Critical couplings of the well e^(−3r) (1 + e^(−r))², from Birman–Schwinger traces

In the continuum in three dimensions, H = −∇² − g v(r) (ħ = 1, mass ½), with v(r) = e^(−3r) (1 + e^(−r))². Bound states with ℓ = 0 appear at couplings g₁ < g₂ < …. Bound the first two from the sums Tₙ = Σⱼ gⱼ⁻ⁿ, then repeat for v multiplied by e^(−r) and for v multiplied by r.

Bounds are rounded outwards (lower ones down, upper ones up). Percentages come from the printed numbers.

At zero energy the reduced radial function obeys f″ = −g v f. Starting from f(∞) = 1, it is regular when the Jost function D(g) = f(0) vanishes. In f = Σ(−g)ⁿfₙ, with f₀ = 1, each fₙ₊₁ is v fₙ integrated twice from infinity. With D = Σ(−g)ⁿdₙ:

v f₀ = e^(−3r) + 2e^(−4r) + e^(−5r)
f₁ = e^(−3r)/9 + e^(−4r)/8 + e^(−5r)/25
d₁ = 1/9 + 1/8 + 1/25 = 497/1800 ≈ 0.2761111
v f₁ = e^(−6r)/9 + 25e^(−7r)/72 + 361e^(−8r)/900 + 41e^(−9r)/200 + e^(−10r)/25
f₂ = e^(−6r)/324 + 25e^(−7r)/3528 + 361e^(−8r)/57600 + 41e^(−9r)/16200 + e^(−10r)/2500
d₂ = 1/324 + 25/3528 + 361/57600 + 41/16200 + 1/2500 ≈ 0.01937081
d₃ ≈ 0.0006071312, d₄ ≈ 0.00001073049, d₅ ≈ 1.215509×10⁻⁷, d₆ ≈ 9.570489×10⁻¹⁰

Decimals are shown rounded, and later steps use unrounded values. D is the determinant Π(1 − g/gⱼ) of a positive kernel, so T₁ = d₁, T₂ = d₁T₁ − 2d₂, and so on by Newton's identities:

T₂ = 247009/3240000 − 12301241/317520000 = 1322849/35280000 ≈ 0.03749572
T₃ ≈ 0.010352985 − 0.005348497 + 0.001821394 ≈ 0.006825882
T₄ ≈ 0.001884702 − 0.0007263226 + 0.0001676357 − 0.00004292194 ≈ 0.001283093
T₅ ≈ 0.0002424631, T₆ ≈ 0.00004586189

Positivity means Tₙ^(−1/n) < g₁ < Tₙ₋₁/Tₙ. By Bonferroni's inequalities, the first zero of D cut off at order n is a lower bound for odd n and an upper one for even n. A validated node count gives 5.28561193 < g₁ < 5.28561194, and brackets give each printed bound's relative error, from the middle of that interval.

n | Tₙ^(−1/n) | Tₙ₋₁/Tₙ | zero at order n
1 | 3.62 (32%) | none | 3.62 (32%)
2 | 5.16 (2.4%) | 7.37 (39%) | none
3 | 5.271 (0.28%) | 5.50 (4.1%) | 5.221 (1.2%)
4 | 5.2836 (0.038%) | 5.320 (0.65%) | 5.2898 (0.079%)
5 | 5.28531 (0.0057%) | 5.2920 (0.12%) | 5.28543 (0.0034%)
6 | 5.285564 (0.00091%) | 5.2869 (0.024%) | 5.2856173 (0.00010%)

Four traces also define a 2×2 Ritz problem, (T₁ − gT₂)(T₃ − gT₄) = (T₂ − gT₃)², or g² − 64.78641g + 315.4321 = 0. Its roots G₁ ≈ 5.3028 and G₂ ≈ 59.484 give g₁ ≤ 5.303, 2.0 times closer than T₃/T₄, and g₂ ≤ 59.5. Taking G₂⁻⁴ ≈ 7.99×10⁻⁸ out of T₄ raises that trace's bound from 5.283667 to g₁ ≥ 5.283749, which removes 4.2% of its error. Taking G₁⁻² ≈ 0.035562 out of T₂ gives g₂ ≥ 22.7, which is 17% below the node count's g₂ ≈ 27.187.

For v multiplied by e^(−r):
v f₀ = e^(−4r) + 2e^(−5r) + e^(−6r)
f₁ = e^(−4r)/16 + 2e^(−5r)/25 + e^(−6r)/36
d₁ = 1/16 + 2/25 + 1/36 = 613/3600 ≈ 0.1702778
v f₁ = e^(−8r)/16 + 41e^(−9r)/200 + 901e^(−10r)/3600 + 61e^(−11r)/450 + e^(−12r)/36
f₂ = e^(−8r)/1024 + 41e^(−9r)/16200 + 901e^(−10r)/360000 + 61e^(−11r)/54450 + e^(−12r)/5184
d₂ = 1/1024 + 41/16200 + 901/360000 + 61/54450 + 1/5184 ≈ 0.007323400
d₃ ≈ 0.0001404544, d₄ ≈ 1.517705×10⁻⁶
T₂ = 375769/12960000 − 45937049/3136320000 ≈ 0.01434772
T₃ ≈ 0.002443098 − 0.001247012 + 0.0004213632 ≈ 0.001617449
T₄ ≈ 0.0002754157 − 0.0001050741 + 0.00002391626 − 6.070819×10⁻⁶ ≈ 0.0001881870
Then g² − 105.3159g + 828.9384 = 0, so 8.5380 ≤ g₁ ≤ 8.569 and, from T₂, 37.1 ≤ g₂ ≤ 96.8.

For v multiplied by r:
v f₀ = r e^(−3r) + 2r e^(−4r) + r e^(−5r)
f₁ = (2/27 + r/9)e^(−3r) + (1/16 + r/8)e^(−4r) + (2/125 + r/25)e^(−5r)
d₁ = 2/27 + 1/16 + 2/125 = 8239/54000 ≈ 0.1525741
v f₁ = (2r/27 + r²/9)e^(−6r) + (91r/432 + 25r²/72)e^(−7r) + (5807r/27000 + 361r²/900)e^(−8r) + (189r/2000 + 41r²/200)e^(−9r) + (2r/125 + r²/25)e^(−10r)
f₂ = (7/5832 + r/243 + r²/324)e^(−6r) + (1087/518616 + 1237r/148176 + 25r²/3528)e^(−7r) + (39473/27648000 + 5611r/864000 + 361r²/57600)e^(−8r) + (977/2187000 + 3341r/1458000 + 41r²/16200)e^(−9r) + (7/125000 + r/3125 + r²/2500)e^(−10r)
d₂ = 7/5832 + 1087/518616 + 39473/27648000 + 977/2187000 + 7/125000 ≈ 0.005226666
d₃ ≈ 0.00007701202, d₄ ≈ 6.282856×10⁻⁷
T₂ = 67881121/2916000000 − 3512980094941/336063168000000 ≈ 0.01282552
T₃ ≈ 0.001956841 − 0.0007974538 + 0.0002310361 ≈ 0.001390423
T₄ ≈ 0.0002121426 − 0.00006703469 + 0.00001175004 − 2.513142×10⁻⁶ ≈ 0.0001543448
Then g² − 123.5276g + 1029.709 = 0, so 8.9718 ≤ g₁ ≤ 8.991 and, from T₂, 46.9 ≤ g₂ ≤ 114.6.

In these two cases node counts give g₁ ≈ 8.5410 and 8.9734, and g₂ ≈ 44.331 and 55.027, so g₂/g₁ goes from 5.14 to 5.19 and 6.13. Bargmann's 1/T₁ now falls short of g₁ by 31% and 27%, and T₂^(−1/2) by 2.3% and 1.6%.